Temple's bound for an excited level of Li₂H₄⁹⁺ as a piece of the face-centred cubic lattice

Nuclei 1–6, of charges 1, 1, 3, 1, 1, 3, are fixed at (0,0,2), (0,1,1), (0,2,0), (1,0,1), (1,1,2) and (2,2,2), in units of 1.5/√2. An electron in ℝ³, at distances r₁, …, r₆ from them, has H = −½Δ − 1/r₁ − 1/r₂ − 3/r₃ − 1/r₄ − 1/r₅ − 3/r₆ in atomic units. We enclose the lowest level E that transforms like x+z under Cs, about the centroid, from a trial function's mean ⟨H⟩ and variance σ².

Bounds are rounded outwards (lower ones down, upper ones up), and gaps come from the printed numbers. Each basis's ⟨H⟩ and Eckart's numerator are rounded up, and ρ and Eckart's denominator down.

The point group Cs makes the sites within {2,5} and {3,6} equivalent. The distances, which the sums use unrounded, are
site | to 1 | to 2 | to 3 | to 4 | to 5 | to 6 | others' charge/distance, summed
1 | 0 | 1.5 | 3 | 1.5 | 1.5 | 3 | 4.00
2 | 1.5 | 0 | 1.5 | 1.5 | 1.5 | 2.60 | 5.15
3 | 3 | 1.5 | 0 | 2.60 | 2.60 | 3 | 2.77
4 | 1.5 | 1.5 | 2.60 | 0 | 1.5 | 2.60 | 4.31

All trial functions below have E's symmetry. If ρ is at most the next level of that symmetry, then ⟨(H−E)(H−ρ)⟩ ≥ 0, so E ≥ ⟨H⟩ − σ²/(ρ − ⟨H⟩) once ⟨H⟩ < ρ. Birman–Schwinger with N Sturmian shells on each of the 6 sites and a bounded tail certifies these floors under the first three such levels:
N | lowest | second | third | time
2 | −14.3 | −8.03 | −7.36 | 50 ms
4 | −9.74 | −5.14 | −4.36 | 50 ms
6 | −8.26 | −4.74 | −3.75 | 0.1 s
8 | −7.74 | −4.63 | −3.68 | 0.6 s
11 | −7.478 | −4.582 | −3.651 | 4.4 s
So take ρ = −4.59.

As a first trial function u, add up
2e^(−0.8rᵢ²) + 10e^(−4rᵢ²) + 8e^(−25rᵢ²) for i = 3, and its negative for i = 6.
With T = −½Δ and V = T − H, normalized u has ⟨T⟩ = 4.71, ⟨V⟩ = 11.91, ‖Tu‖² = 78.1, 2⟨Tu,Vu⟩ = 222.0 and ⟨V²⟩ = 216.6. So ⟨H⟩ is in [−7.21, −7.20] and σ² = ‖Hu‖² − ⟨H⟩² ≈ 78.1 − 222.0 + 216.6 − 51.9, from unrounded integrals, is at most 20.8, which gives E ≥ −7.21 − 20.8/2.61 ≥ −15.2.

Now give each site Gaussians with exponents 0.08×2.5ʲ, j = 0–32 for s, 0–16 for p, 0–7 for d and 2–5 for f, and keep their combinations of that symmetry; the interval integrals take 32 s. Temple uses the Ritz vector, and Lehmann's bound is Temple's maximized over the basis, which grows in j or in angular momentum, whichever gives the smaller σ². The split is the percentage of σ² within 0.04 of a site, from 0.04 to 0.4, and beyond 0.4 (uncertified).
basis | size | ⟨H⟩ | σ² ≤ | split | Temple | Lehmann | its gap/(−E)
s, j≤4 | 10 | −6.839 | 20.1 | 38/53/9 | −15.78 | −10.58 | 51%
s, j≤7 | 16 | −7.260 | 15.3 | 86/13/1 | −13.00 | −9.50 | 31%
s, j≤11 | 24 | −7.273 | 3.16 | 96/1/3 | −8.46 | −8.13 | 12%
s, j≤16 | 34 | −7.274 | 0.435 | 74/4/22 | −7.44 | −7.43 | 2.1%
s, j≤21 | 44 | −7.2740 | 0.148 | 24/12/64 | −7.330 | −7.318 | 0.60%
sp, j≤21 | 180 | −7.2943 | 0.0384 | 84/1/15 | −7.309 | −7.309 | 0.20%
sp, j≤26 | 190 | −7.29432 | 0.00951 | 35/6/59 | −7.2979 | −7.2975 | 0.044%
spd, j≤26 | 302 | −7.29481 | 0.00388 | 84/3/13 | −7.2963 | −7.2962 | 0.019%
spd, j≤32 | 314 | −7.294812 | 0.000854 | 28/11/61 | −7.29513 | −7.29509 | 0.0038%
spdf, j≤32 | 394 | −7.294829 | 0.000414 | 53/9/38 | −7.29499 | −7.29498 | 0.0021%
In the last row Temple's bound is 0.000414/2.70 ≈ 0.00015 under ⟨H⟩, and beats the Sturmian floor −7.478.

Raising the top exponent from 1907 to 186265 divides σ² by 7.3 and lifts Temple's bound by 1.0, while the unrounded ⟨H⟩ moves by 6×10⁻⁵. A missing cusp costs variance in proportion to (charge × ψ)² at the site. The best ψ has |ψ| < 0.0001 at {1}, |ψ| = 0.074 at {2,5}, |ψ| = 2.1 at {3,6} and |ψ| < 0.0001 at {4}, which, counting every site, predicts shares of <1%, <1%, 100% and <1%; within 0.04 of the sites, the row s, j≤11 has <1%, <1%, 100% and <1%. In the row s, j≤7, Lehmann's vector cuts Temple's error, measured from −7.294829, 2.6-fold although only 34% of it is the wanted state; 58% is the last row's second Ritz state, at −4.55.

Leaving out some of the 394 functions moves the two unrounded bounds as follows:
left out | ⟨H⟩ rises by | Lehmann falls by
j>11 | 6.0×10⁻⁵ | 0.43
exponents up to 0.2 | 8.2×10⁻⁷ | 4.0×10⁻⁶
p | 0.0018 | 0.0055
d | 0.00032 | 0.00096
f | 1.7×10⁻⁵ | 0.00010
those on {1} | 6.5×10⁻⁷ | 4.2×10⁻⁶
those on {2,5} | 0.00076 | 0.00071
those on {3,6} | 1.2 | 1.1
those on {4} | 3.4×10⁻⁷ | 2.3×10⁻⁶

The second level's floor from N = 2, −8.03, is under E itself and can't serve as ρ. With ρ = −5.14 from N = 4, Temple's last gap would be 0.00019 in place of 0.00015. Lehmann's method with two levels under ρ = −3.66 gives E ≥ −7.29494. Its floor for the second level of this symmetry, with the second Ritz value, puts that level in [−4.54783, −4.54769], which is [2.74699, 2.74725] above E. By Eckart's inequality, at most (⟨H⟩ − E)/(ρ − E) ≤ 0.00012/2.70 ≤ 4.5×10⁻⁵ of the last Ritz vector's squared norm lies outside the true state. Altogether −7.29494 ≤ E ≤ −7.294829.